A particle in a polyiamond of 26 triangles

·· ·· ·· ·· ▲A ·· ·· ··
·· ·· ▼B ▲C ▼D ▲E ·· ··
▲F ▼G ▲H ▼I ▲J ▼K ▲L ▼M
·· ▲N ▼O ▲P ▼Q ▲R ▼S ▲T
▲U ▼V ▲W ▼X ▲Y ▼Z ·· ··

These equilateral triangles of side 1 are joined along their common edges. Bound the lowest eigenvalue λ₁ of the continuum −∇² with hard walls. Where is the particle?

Bounds are rounded outwards (lower ones down, upper ones up), and the tabulated levels μ are rounded down. Gaps come from the printed bounds.

The area is 13√3/2, so Faber–Krahn gives λ₁ ≥ 1.613. Along the three lattice directions, chord lengths ℓ are at most (5, 4, 4) in I; (4, 4, 4) in J, K and Q; (5, 4, 3) in H and O. Each chord costs at least π²/ℓ², |∇ψ|² is 2/3 of the three squared derivatives' sum, and no triangle, listed or not, has a smaller Σ1/ℓ² than the first, so λ₁ ≥ (2π²/3)(1/25 + 1/16 + 1/16) ≥ 1.085.

Crouzeix–Raviart functions are linear on each triangle and match only at edge midpoints. Their lowest level μ obeys μu = 16u − 4s, where s sums u over the other edges of an edge's two triangles. By Collatz–Wielandt, the largest s/u for any positive u on the 30 inner edges bounds μ from below:

edge | u | s | s/u ≤
AD | 21 | 42 + 32 = 74 | 3.524
BC | 31 | 42 + 66 = 108 | 3.484
CD | 42 | 21 + 31 + 66 + 32 = 150 | 3.572
CI | 66 | 31 + 42 + 74 + 89 = 236 | 3.576
DE | 32 | 21 + 42 + 49 = 112 | 3.500
EK | 49 | 32 + 82 + 60 = 174 | 3.552
FG | 13 | 43 | 3.308
GH | 43 | 13 + 74 + 66 = 153 | 3.559
HI | 74 | 66 + 43 + 66 + 89 = 264 | 3.568
HO | 66 | 43 + 74 + 45 + 73 = 235 | 3.561
IJ | 89 | 66 + 74 + 82 + 95 = 317 | 3.562
JK | 82 | 49 + 89 + 95 + 60 = 293 | 3.574
JQ | 95 | 89 + 82 + 87 + 80 = 338 | 3.558
KL | 60 | 49 + 82 + 32 + 51 = 214 | 3.567
LM | 32 | 60 + 51 = 111 | 3.469
LS | 51 | 60 + 32 + 58 + 31 = 181 | 3.550
NO | 45 | 66 + 21 + 73 = 160 | 3.556
NV | 21 | 45 + 11 + 18 = 74 | 3.524
OP | 73 | 66 + 45 + 87 + 63 = 261 | 3.576
PQ | 87 | 95 + 73 + 63 + 80 = 311 | 3.575
PX | 63 | 73 + 87 + 32 + 33 = 225 | 3.572
QR | 80 | 95 + 87 + 58 + 45 = 285 | 3.563
RS | 58 | 51 + 80 + 45 + 31 = 207 | 3.569
RZ | 45 | 80 + 58 + 22 = 160 | 3.556
ST | 31 | 51 + 58 = 109 | 3.517
UV | 11 | 21 + 18 = 39 | 3.546
VW | 18 | 21 + 11 + 32 = 64 | 3.556
WX | 32 | 63 + 18 + 33 = 114 | 3.563
XY | 33 | 63 + 32 + 22 = 117 | 3.546
YZ | 22 | 45 + 33 = 78 | 3.546

So μ ≥ 16 − 4×118/33 = 56/33, from CI. Liu's bound 1/λ₁ ≤ 1/μ + (0.1893h)² allows for what such functions miss on triangles of side h. With h = 1 it gives λ₁ ≥ 1.599. From above, take a continuous piecewise linear ψ with these values on the lattice with h = 1/2, where dots lie on the wall:

                     ·
                   ·   ·
         ·   ·   ·   2   ·
           ·   3   6   5   ·
     ·   ·   ·   9  12   8   ·   ·   ·
   ·   1   4  11  16  15  10   3   ·
 ·   ·   ·  11  17  19  15   8   ·
       ·   8  15  18  16  10   3   ·
     ·   5  10  14  14   9   ·   ·   ·
   ·   2   5   7   8   6   ·
 ·   ·   ·   ·   ·   ·   ·

With Σψ² = 3905 and Σψψ′ = 10133 over neighbouring pairs, λ₁ ≤ 32(11715 − 10133)/(11715 + 10133) ≤ 2.318. On finer meshes, the same two methods give:

h | edges | μ | lower | upper | gap/upper | time
1/2 | 138 | 1.9828 | 1.948 | 2.308 | 16% | 10 ms
1/4 | 588 | 2.066 | 2.056 | 2.183 | 5.8% | 20 ms
1/8 | 2424 | 2.0979 | 2.095 | 2.142 | 2.2% | 50 ms
1/16 | 9840 | 2.110 | 2.109 | 2.128 | 0.89% | 0.5 s (also bounding λ₂ to λ₅)

Given λ₂ ≥ 4.65 from the last mesh, Lehmann–Goerisch with 2441 quartic functions narrows this to 2.118285 ≤ λ₁ ≤ 2.118355.

From the largest down, the probabilities in the best trial state, and in brackets those of the Crouzeix–Raviart eigenvector at h = 1 (both uncertified), are Q 15.6% (13.1%), J 14.4% (13.4%), P 12.2% (9.8%), I 8.6% (10.0%), R 7.2% (6.6%), O 7.0% (6.7%), K 6.6% (7.1%), H 5.0% (6.6%), X 4.6% (3.5%), S 3.1% (3.8%), L 3.1% (3.9%), C 2.5% (3.9%) and the other 14 together 10.1% (11.6%).